Confining the equilibrium size of ¹A₁ in two electrons on charges 1, 1/2, 1/2, 1/2 and 1/2 (trigonal bipyramid)

Two electrons move in the continuum around fixed point charges: X(1) and X(2) are the poles of a trigonal bipyramid with every edge R, and X(3), X(4) and X(5) go round its equator. In atomic units Ĥ = h₁ + h₂ + 1/r₁₂ + C/R, with h = −∇²/2 − 1/r_X(1) − (1/2)/r_X(2) − (1/2)/r_X(3) − (1/2)/r_X(4) − (1/2)/r_X(5). Here C/R is the centres' exact repulsion, so C is 6·(1/4)/1 + 3·(1/2)/1 + (1/2)/1.633 ≈ 3.306. The point group is C3v, with X(1) at (0, 0, 0.68)R, X(2) at (0, 0, −0.95)R and X(3) at (0.58, 0, −0.14)R and the others placed by symmetry. E(R) is the lowest level in ¹A₁ (totally symmetric). Where is its minimum, with the shape held fixed?

Bounds are rounded outwards (lower ones down, upper ones up), C is rounded down in the bound for small R, and each chord's constant term comes from its rounded slope. Gaps and percentages come from the printed numbers, and the gaps are rounded up.

At each size, h is replaced by certified lower bounds on its levels, and 1/r₁₂ by the smaller (Q r₁₂ Q)⁻¹ on a set Q of orbital pairs. That is Bazley's lower bound on E, and it also gives a ρ below the next level. A normalized ψ of K correlated Gaussians gives the upper bound λ, with residual r = (Ĥ − λ)ψ. For a shift c that makes Ĥ + c positive, (Ĥ − E)(Ĥ − ρ)/(Ĥ + c) ≥ 0. This weighted form of Temple's inequality puts E within the gap μ(ρ + c)/(ρ − λ) of λ, for a certified μ ≥ ⟨r|(Ĥ + c)⁻¹|r⟩, rounded up far enough to cover the rounding of λ. An uncertified scan with a small basis locates the well and guides the choice of sizes. At R = 2.14, where ρ = −0.433 and c = 2.876:

K | λ | weighted gap
8 | −0.8198 | 0.0124·2.443/0.3868 ≤ 0.0784
16 | −0.8244 | 0.00294·2.443/0.3914 ≤ 0.0184
32 | −0.82543 | 0.000559·2.443/0.39243 ≤ 0.00348
64 | −0.825640 | 7.53×10⁻⁵·2.443/0.392640 ≤ 0.000469
128 | −0.8256662 | 9.24×10⁻⁶·2.443/0.3926662 ≤ 0.0000575

The well's lowest upper bound is U = −0.8256662, at R = 2.14. Other sizes, each with its own c, can do with fewer Gaussians where they lie well above that:

R | Bazley | ρ | K | λ | weighted gap | best lower bound L | seconds
1 | −0.4687 | 0.460 | 8 | −0.4284 | 0.0151·3.854/0.8884 ≤ 0.0656 | −0.4687 | 8.9
1.75 | −0.8266 | −0.304 | 64 | −0.808042 | 6.82×10⁻⁵·2.707/0.504042 ≤ 0.000367 | −0.808409 | 25
2.04 | −0.8401 | −0.408 | 128 | −0.8247997 | 1.38×10⁻⁵·2.472/0.4167997 ≤ 0.0000819 | −0.8248816 | 65
2.105 | −0.8402 | −0.424 | 128 | −0.8255680 | 1.21×10⁻⁵·2.466/0.4015680 ≤ 0.0000744 | −0.8256424 | 65
2.14 | −0.8401 | −0.433 | 128 | −0.8256662 | 9.24×10⁻⁶·2.443/0.3926662 ≤ 0.0000575 | −0.8257237 | 62
2.175 | −0.8397 | −0.440 | 128 | −0.8255669 | 9.56×10⁻⁶·2.44/0.3855669 ≤ 0.0000605 | −0.8256274 | 51
2.25 | −0.8382 | −0.456 | 128 | −0.8247711 | 1.08×10⁻⁵·2.435/0.3687711 ≤ 0.0000714 | −0.8248425 | 53
2.6 | −0.8250 | −0.509 | 64 | −0.813932 | 8.56×10⁻⁵·2.4/0.304932 ≤ 0.000674 | −0.814606 | 17
4 | −0.7536 | −0.589 | 16 | −0.7466 | 0.00308·2.465/0.1576 ≤ 0.0482 | −0.7536 | 7.9
8.5 | −0.6606 | −0.620 | 8 | −0.6547 | 0.00630·2.832/0.0347 ≤ 0.5142 | −0.6606 | 7.0
18 | −0.6275 | −0.627 | 8 | −0.6242 | no bound | −0.6275 | 6.1

Scaling lengths by R turns R²Ĥ into a kinetic energy plus R times a fixed potential, so R²E is concave and lies above its chords. Between sizes a and b, R²(E − U) is therefore at least its own chord less |U|(R − a)(b − R). Give each size with L > U the reach w = R√((L − U)/|U|), rounded down. By Cauchy–Schwarz, E stays above U between two sizes whose reaches add up to more than the step between them:

R | L − U | w | w + next w, against the step
1 | 0.3569662 | 0.657 | 0.91 > 0.75
1.75 | 0.0172572 | 0.253 | 0.3158 > 0.29
2.04 | 0.0007846 | 0.0628 | 0.0741 > 0.065
2.105 | 0.0000238 | 0.0113 | —
2.14 | −0.0000575 | no reach | —
2.175 | 0.0000388 | 0.0149 | 0.0859 > 0.075
2.25 | 0.0008237 | 0.071 | 0.371 > 0.35
2.6 | 0.0110602 | 0.3 | 1.48 > 1.4
4 | 0.0720662 | 1.18 | 4.98 > 4.5
8.5 | 0.1650662 | 3.8 | 12.61 > 9.5
18 | 0.1981662 | 8.81 | —

For small R, uniting the centres and dropping the electrons' repulsion (1s², charge 3) gives E ≥ −9 + 3.3061/R, which is at least −0.74 up to R = 0.4. Its reach there is 0.128, and 0.785 > 0.6 joins it to R = 1. Over R ≤ 18, then, E is lowest between R = 2.105 and 2.175 (±1.6%), which proves a local minimum. The chords there, rounded down to R²E ≥ 3.7416639 − 3.5154898R and 3.8154767 − 3.5499818R, keep E above −0.825747 and −0.825741, so that minimum is in [−0.825747, −0.8256662]. Reaching R = 18 from there costs at least 0.1981662. The minimum is between 0.2006662 and 0.200747 below separated centres with one 1s electron on a charge 1 and one 1s electron on a charge 1/2 (−1/2 − 1/8 = −0.625), a depth known to ±0.020%. Other ways of breaking up, or of changing shape, may lie lower. Bazley's bounds alone first exceed U at R = 1 and 2.6, going outwards.